Entropy of the five-colouring problem on a two-dimensional net with coordination 5 and 7

The infinite net has sites A, B, C and D in each cell (x,y). The bonds are A–A(0,1), A–B, A–D(−1,−1), A–D(−1,1), B–B(0,1), B–C(0,−1), B–C(0,1), C–C(0,1), C–D, C–D(0,−1), C–D(0,1), D–D(0,1) and their translates, where a bare letter means cell 0. Each site has one of the colours a, b, c, d, e, and δᵢⱼ is 1 for equal colours and 0 otherwise. The Boltzmann weight has a factor (1 − δᵢⱼ) for each bond. Z sums these weights on a box of N sites with free boundaries. Bound p = lim (ln Z)/N, the entropy per site.

Bounds are rounded outwards (lower ones down, upper ones up). Gaps and percentages come from the printed numbers.

Label sublattices by y mod 2, and give the states a, b, c, d, e independent probabilities (0, 1/2, 0, 0, 1/2) on A₀ and B₁; (1/3, 0, 1/3, 1/3, 0) on A₁ and B₀; (1/2, 0, 0, 1/2, 0) on C₀; (0, 0, 0, 0, 1) on C₁; (0, 1, 0, 0, 0) on D₀; (0, 0, 1, 0, 0) on D₁, which breaks no exclusion. No state has an entropy above p, so p ≥ 0.5345.

Order the sites by y, then x, then letter, and write the weight as a product of one factor W per site, which depends on that site and on a few earlier ones, its shield. Summing over the last site turns its W into a number R(shield), and so on backwards, so each site multiplies Z by between min R and max R. Moving a positive factor from some sites in one W to their translates in another leaves p unchanged, and can make R more even. Each site is numbered 0, and its shield 1, 2, … is the first k of its list, but always includes those before the semicolon, with which it interacts.
A: A(0,−1), D(−1,−1); D(−1,0), C(−1,0), C(0,−1), B(0,−1), B(−1,0), D(0,−1)
B: A, C(0,−1), B(0,−1); D(0,−1), A(1,−1), D(−1,0), C(−1,0), C(1,−1)
C: D(0,−1), C(0,−1), B(0,−1); B, A(1,−1), D(−1,0), A, C(1,−1)
D: C, A(1,−1), D(0,−1), C(0,−1); B, C(1,−1), B(1,−1), D(1,−1)
Shield states are listed up to permuting the colours. States that break an exclusion within the shield cannot occur, and are left out.

With nothing moved, only the sites that interact with site 0 matter.
A: W = (1 − δ₀₁)(1 − δ₀₂), so R(aa) = 4, R(ab) = 3.
B: W = (1 − δ₀₁)(1 − δ₀₂)(1 − δ₀₃), so R(aaa) = 4, R(aab) = R(aba) = R(abb) = 3, R(abc) = 2.
C: With the exclusion already obeyed on 1–2, W = (1 − δ₀₁)(1 − δ₀₂)(1 − δ₀₃), so R(aba) = R(abb) = 3, R(abc) = 2.
D: With the exclusion already obeyed on 1–3, 1–4 and 3–4, W = (1 − δ₀₁)(1 − δ₀₂)(1 − δ₀₃)(1 − δ₀₄), so R(aabc) = R(abbc) = R(abcb) = 2, R(abcd) = 1.
Hence 3 × 2 × 2 × 1 ≤ e^(4p) ≤ 4 × 4 × 3 × 2, and 0.621 ≤ p ≤ 1.142.

At k = 3, move factors from 1,2 of A to 0,3 of A.
A: With the exclusion already obeyed on 1–3 and 2–3, W = (1 − δ₀₁)(1 − δ₀₂) · (4/3)^(δ₀₃ − δ₁₂), so R(aab) = 1 + 3×3/4 = 13/4, R(abc) = 4/3 + 2 = 10/3.
B: W = (1 − δ₀₁)(1 − δ₀₂)(1 − δ₀₃), so R(aaa) = 4, R(aab) = R(aba) = R(abb) = 3, R(abc) = 2.
C: With the exclusion already obeyed on 1–2, W = (1 − δ₀₁)(1 − δ₀₂)(1 − δ₀₃), so R(aba) = R(abb) = 3, R(abc) = 2.
D: With the exclusion already obeyed on 1–3, 1–4 and 3–4, W = (1 − δ₀₁)(1 − δ₀₂)(1 − δ₀₃)(1 − δ₀₄), so R(aabc) = R(abbc) = R(abcb) = 2, R(abcd) = 1.
Hence 13/4 × 2 × 2 × 1 ≤ e^(4p) ≤ 10/3 × 4 × 3 × 2, and 0.641 ≤ p ≤ 1.096.

At k = 4, move factors from 2,3 of C to 0,4 of C; 2,3 of D to 0,3 of A; 2,4 of D to 0,4 of A; 1,4 of A to 2,1 of D and 1,3 of C to 4,3 of B.
A: With the exclusion already obeyed on 1–3, 2–3, 2–4 and 3–4, W = (1 − δ₀₁)(1 − δ₀₂) · (3/2)^(δ₀₃ + δ₁₄) · 2^δ₀₄, so R(aabc) = 3/2 + 2 + 2 = 11/2, R(abca) = 9/4 + 2×3/2 = 21/4, R(abcd) = 3/2 + 2 + 1 = 9/2.
B: With the exclusion already obeyed on 2–4, W = (1 − δ₀₁)(1 − δ₀₂)(1 − δ₀₃) · (4/3)^δ₃₄, so R(aaab) = R(aabb) = R(abaa) = 4, R(abca) = R(abcd) = 2, R(abcc) = 2×4/3 = 8/3, and otherwise R = 3.
C: With the exclusion already obeyed on 1–2, 2–4 and 3–4, W = (1 − δ₀₁)(1 − δ₀₂)(1 − δ₀₃) · (4/3)^(δ₀₄ − δ₁₃ − δ₂₃), so R(abac) = R(abbc) = 1 + 2×3/4 = 5/2, R(abba) = 3×3/4 = 9/4, R(abca) = 2, R(abcd) = 4/3 + 1 = 7/3.
D: With the exclusion already obeyed on 1–3, 1–4 and 3–4, W = (1 − δ₀₁)(1 − δ₀₂)(1 − δ₀₃)(1 − δ₀₄) · (2/3)^(δ₁₂ + δ₂₃) · (1/2)^δ₂₄, so R(aabc) = R(abbc) = 2×2/3 = 4/3, R(abcb) = R(abcd) = 2×1/2 = 1.
Hence 9/2 × 2 × 2 × 1 ≤ e^(4p) ≤ 11/2 × 4 × 5/2 × 4/3, and 0.722 ≤ p ≤ 1.074.

At k = 5, move factors from 1,2 of A to 0,3 of A; 1,4 of A to 5,0 of C; 2,3 of B to 0,4 of C; 1,4 of C to 4,0 of B; 2,3 of D to 0,3 of A; 2,4 of D to 0,4 of A and 1,2 of D to 0,5 of C.
A: With the exclusion already obeyed on 1–3, 2–3, 2–4 and 3–4, W = (1 − δ₀₁)(1 − δ₀₂) · (6/5)^(δ₀₃ − δ₁₂) · (5/4)^δ₁₄ · 2^(δ₀₃ + δ₀₄), so R(aabca) = R(aabcb) = R(aabcc) = R(aabcd) = 2 + 5/3 + 2×5/6 = 16/3, R(abcaa) = R(abcab) = R(abcac) = R(abcad) = 3 + 2×5/4 = 11/2, and otherwise R = 27/5.
B: With the exclusion already obeyed on 2–4, W = (1 − δ₀₁)(1 − δ₀₂)(1 − δ₀₃) · (3/4)^δ₂₃ · (6/7)^δ₀₄. The 37 sums run from R(abcda) = 6/7 + 1 = 13/7 to R(aabba) = 3.
C: With the exclusion already obeyed on 1–2, 2–4 and 3–4, W = (1 − δ₀₁)(1 − δ₀₂)(1 − δ₀₃) · (4/5)^δ₀₅ · (4/3)^δ₀₄ · (7/6)^δ₁₄ · 2^δ₀₅, so R(abaca) = R(abacb) = R(abbca) = R(abbcb) = 10/3, R(abacc) = R(abbcc) = 62/15, R(abacd) = R(abbcd) = 59/15, R(abbaa) = R(abbab) = 7/2, R(abbac) = 28/15 + 2×7/6 = 21/5, R(abcad) = 91/30, R(abcdd) = 47/15, R(abcde) = 44/15, and otherwise R = 7/3.
D: With the exclusion already obeyed on 1–3, 1–4, 3–4 and 4–5, W = (1 − δ₀₁)(1 − δ₀₂)(1 − δ₀₃)(1 − δ₀₄) · (1/2)^(δ₁₂ + δ₂₃ + δ₂₄), and R = 2×1/2 = 1 always.
Hence 16/3 × 13/7 × 7/3 × 1 ≤ e^(4p) ≤ 11/2 × 3 × 21/5 × 1, and 0.785 ≤ p ≤ 1.060.

Next, arbitrary moved factors are optimized for each side separately, the lower one by a local search. The upper bound is then the Markov entropy decomposition, which replaces the entropy per site by that of a site given its shield. Gaps are relative to Δ ≈ 0.916, the midpoint of the best bounds.
k | shield states | p ≥ | p ≤ | gap/Δ | time
2 | 14 | 0.621 | 1.142 | 57% | 0.04 s
3 | 14 | 0.719 | 1.094 | 41% | 0.05 s
4 | 22 | 0.832 | 1.046 | 23% | 0.06 s
5 | 83 | 0.859 | 0.976 | 13% | 0.07 s
6 | 341 | 0.873 | 0.952 | 8.6% | 0.1 s
7 | 1,243 | 0.897 | 0.942 | 4.9% | 0.7 s
8 | 5,453 | 0.901 | 0.931 | 3.3% | 16 s

The Bethe approximation, 0.9400, lies 0.98% of Δ above the best upper bound. At k = 6, the upper bound is 1.142 with nothing moved, no better with one-site factors, 0.969 with pairs, 0.958 with triples and 0.952 with four-site factors, as with all factors.